Bounds on the strength of the ¹A₁ → ¹B₂ line of benzofurazan

Benzofurazan, C₆H₄N₂O, has the SMILES c1ccc2nonc2c1, whose order numbers its heavy atoms. It is held planar, with these (y, z) in Å and their images under y → −y: C1 (−0.72, −1.47), C3 (1.45, −0.32), C4 (0.72, 0.91), N5 (1.14, 2.16), O6 (0, 2.91). Hydrogens lie on the outer bisectors, with C–H = 1.09 Å. Ĥ is the Coulomb Hamiltonian of 8 of its 10 valence π electrons (54 electrons in all are frozen) in 8 orbitals: π₂² π₃² π₄² π₅² of Hartree–Fock (RHF) in cc-pVDZ, and the 4 virtual π combinations closest to the STO-3G space. Its rounded integrals define a finite-basis problem, not the continuum one. Energies are in mEh, with totals counted from E(RHF) = −413.207 Eh. The Fock levels are π₂ −528, π₃ −458 (24% each on N5 and N7), π₄ −397 (20% on O6), π₅ −337 (23% each on C3 and C9), π₆ 96 (20% each on N5 and N7), π₇ 244 (22% each on C1 and C2), π₈ 256 (21% each on C3 and C9) and π₉ 439 (18% each on C4 and C8). Percentages are uncertified weights of orbitals on atoms and, below, of vectors in excitations i → a of the RHF determinant (only the largest are listed). The active orbitals are then relaxed to minimize the mean energy of the two states below (CASSCF), and keep their names.

ψ₀ is the lowest of 900 ¹A₁ states and ψ₁ the lowest of 864 ¹B₂ states (in C₂v), ω above it. Bound T = |⟨ψ₁|Σy|ψ₀⟩|, with the sum over electrons, in bohr, and this component's oscillator strength f = ⅔ωT² (ω in Eh), given sharp floors under the next level of each symmetry. The trial pairs φ₀, φ₁ start from the determinant with RHF's occupations and its best combination of single excitations (rank 0/1), and are improved by the Ritz method in their Krylov spaces. Bounds are rounded outwards. Widths are taken from the printed bounds; other table entries, intermediate steps and diagnostics use unrounded values.

As an exception, the bounds on f come from the printed ones on T and ω. The sines s₀ and s₁ and the margin e are rounded up, and the percentage after “at least” down.

ψ₁ is 46% π₅ → π₆, 15% π₃ → π₆ and 9.4% π₄ π₅ → π₆². The second levels, rounded down and proved by untimed Cholesky factorizations, are β = 97 for ¹A₁ (35% π₄ → π₆) and 165 for ¹B₂ (34% π₅ → π₆). Filling the highest eigenvalues of y in these orbitals, 2.76, 1.82, 1.41 and 1.17, with 8 electrons gives ‖Σy‖ ≤ 14.4.

A trial state with mean energy E and spread σ is within an angle tan θ ≤ σ/(β − E) of its target; call the resulting sines s₀ and s₁. Let t = |⟨φ₁|Σy|φ₀⟩|, and let Δ_j = √(‖Σy φ_j‖² − t²) be the size of whatever else the operator makes of φ_j. Splitting each ψ along and across its φ, Cauchy–Schwarz puts T within e = s₁Δ₀ + s₀Δ₁ + s₀s₁‖Σy‖ of t cos θ₀ cos θ₁.

At Krylov 16, tan θ₀ ≤ 0.1923/(97 + 101.851) and tan θ₁ ≤ 5.437/(165 − 111.519), so s₀ = 0.000968 and s₁ = 0.102. There t = 0.6084, Δ₀ = 2.16 (32% π₃ → π₈ and 17% π₄ → π₇) and Δ₁ = 2.65 (19% π₅² → π₆² and 15% π₂ → π₆). So e = 0.102×2.16 + 0.000968×2.65 + 0.000968×0.102×14.4 ≈ 0.23, and T lies between 0.9949×0.6084 − e and 0.6084 + e, in [0.38, 0.84]. Temple's corrections σ²/(β − E) are 0.000186 and 0.553, which put ω in [212.81, 213.38] about E₁ − E₀ = 213.370.
trial pair | dimensions | ms | t | Δ₀ | Δ₁ | s₀ | s₁ | T | ω | f
rank 0/1 | 1/8 | 0.3 | 1.571 | 2.37 | 3.37 | no bound, as E > β | – | – | – | –
Krylov 2 | 2/2 | 4 | 1.348 | 2.05 | 3.08 | 0.584 | 0.992 | [0, 14] | [−603, 326] | ≤ 43
Krylov 4 | 4/4 | 6 | 1.108 | 1.98 | 2.95 | 0.187 | 0.885 | [0, 5.8] | [115, 240] | [0, 5.4]
Krylov 6 | 6/6 | 8 | 0.9444 | 2.04 | 2.90 | 0.0724 | 0.810 | [0, 3.7] | [148, 227] | [0, 2.1]
Krylov 8 | 8/8 | 9 | 0.7694 | 2.11 | 2.83 | 0.0334 | 0.696 | [0, 2.7] | [174, 220] | [0, 1.1]
Krylov 12 | 12/12 | 12 | 0.6452 | 2.15 | 2.68 | 0.00481 | 0.344 | [0, 1.5] | [207.0, 214.2] | [0, 0.33]
Krylov 16 | 16/16 | 15 | 0.6084 | 2.16 | 2.65 | 0.000968 | 0.102 | [0.38, 0.84] | [212.81, 213.38] | [0.020, 0.101]
Krylov 24 | 24/24 | 22 | 0.5969 | 2.17 | 2.64 | 9.64×10⁻⁶ | 0.00305 | [0.590, 0.604] | [213.325, 213.326] | [0.0495, 0.0519]

At Krylov 24, 99.6% of e comes from the upper state's angle alone; the upper state is 54 below its β, and the lower one 199. T's interval, of first order in the errors, is 2.3% of its middle wide, while ω's, of second order, is 0.00047%. This space has no diffuse or outer correlating orbitals, so the real line can lie far from the model's. The starting pair gives f = 0.355, at least 584% too high.